Onsager's bound for 12 line charges in an anisotropic harmonic trap

12 classical line charges (or point vortices) move in a plane, each of charge q = 1. A pair at distance r has the energy −qq′ ln r, and the trap gives each particle (x² + 4y²)/2. Enclose the lowest energy E₀.

Bounds are rounded outwards (lower ones down, upper ones up). Gaps come from the printed bounds.

Onsager's idea is to smear each charge over a disc of radius a. By Newton's theorem that can only lower the repulsions, and it adds the self-energy q²(1/8 − ½ ln a). The result is a charged fluid, whose energy is convex in its density, so it can't lie below the fluid's equilibrium.

The fluid. A uniform ellipse with charge Q = 12 and semi-axes X, Y has the inner field 2Q(x/X, y/Y)/(X + Y). To cancel the trap it needs X(X + Y) = 24 and Y(X + Y) = 6. So (X + Y)² = 30, X = 4.3818 and Y = 1.0954. Its energy is Q²[3/8 − ½ ln((X + Y)/2)] = 144[3/8 − ¼ ln(15/2)] = −18.537.

Smearing also raises a particle's trap energy by (5/8)qa². The two costs are least at a² = (2/5)q, when the disc has the fluid's density, and then total q²(3/8 − ½ ln a). So a = 0.6325, and with the unrounded a each particle costs 0.60407. Subtracting 7.249 gives E₀ ≥ −25.786.

The best of 300 numerical descents gives −25.786 ≤ E₀ ≤ −25.676. Smearing adds 1.200 to each of its second moments Σqx², which the table compares with the fluid's.
axis | fluid's edge | farthest particle | fluid's moment | crystal's | smeared crystal's
x | 4.38 | 3.65 | 57.60 | 56.04 | 57.24
y | 1.10 | 0.54 | 3.600 | 2.489 | 3.689

Overlapping discs account for 8.8% of the gap (uncertified, from unrounded values): 19 pairs within 1.26, the closest at 1.04. The rest is the smeared crystal's energy above the fluid's. Relative to Σq² = 12, the gap is 0.92%. Other shapes, each at its best size, do no better:
smearing | lower bound | gap
hollow rings | −26.365 | 5.7%
Gaussian clouds | −26.018 | 2.9%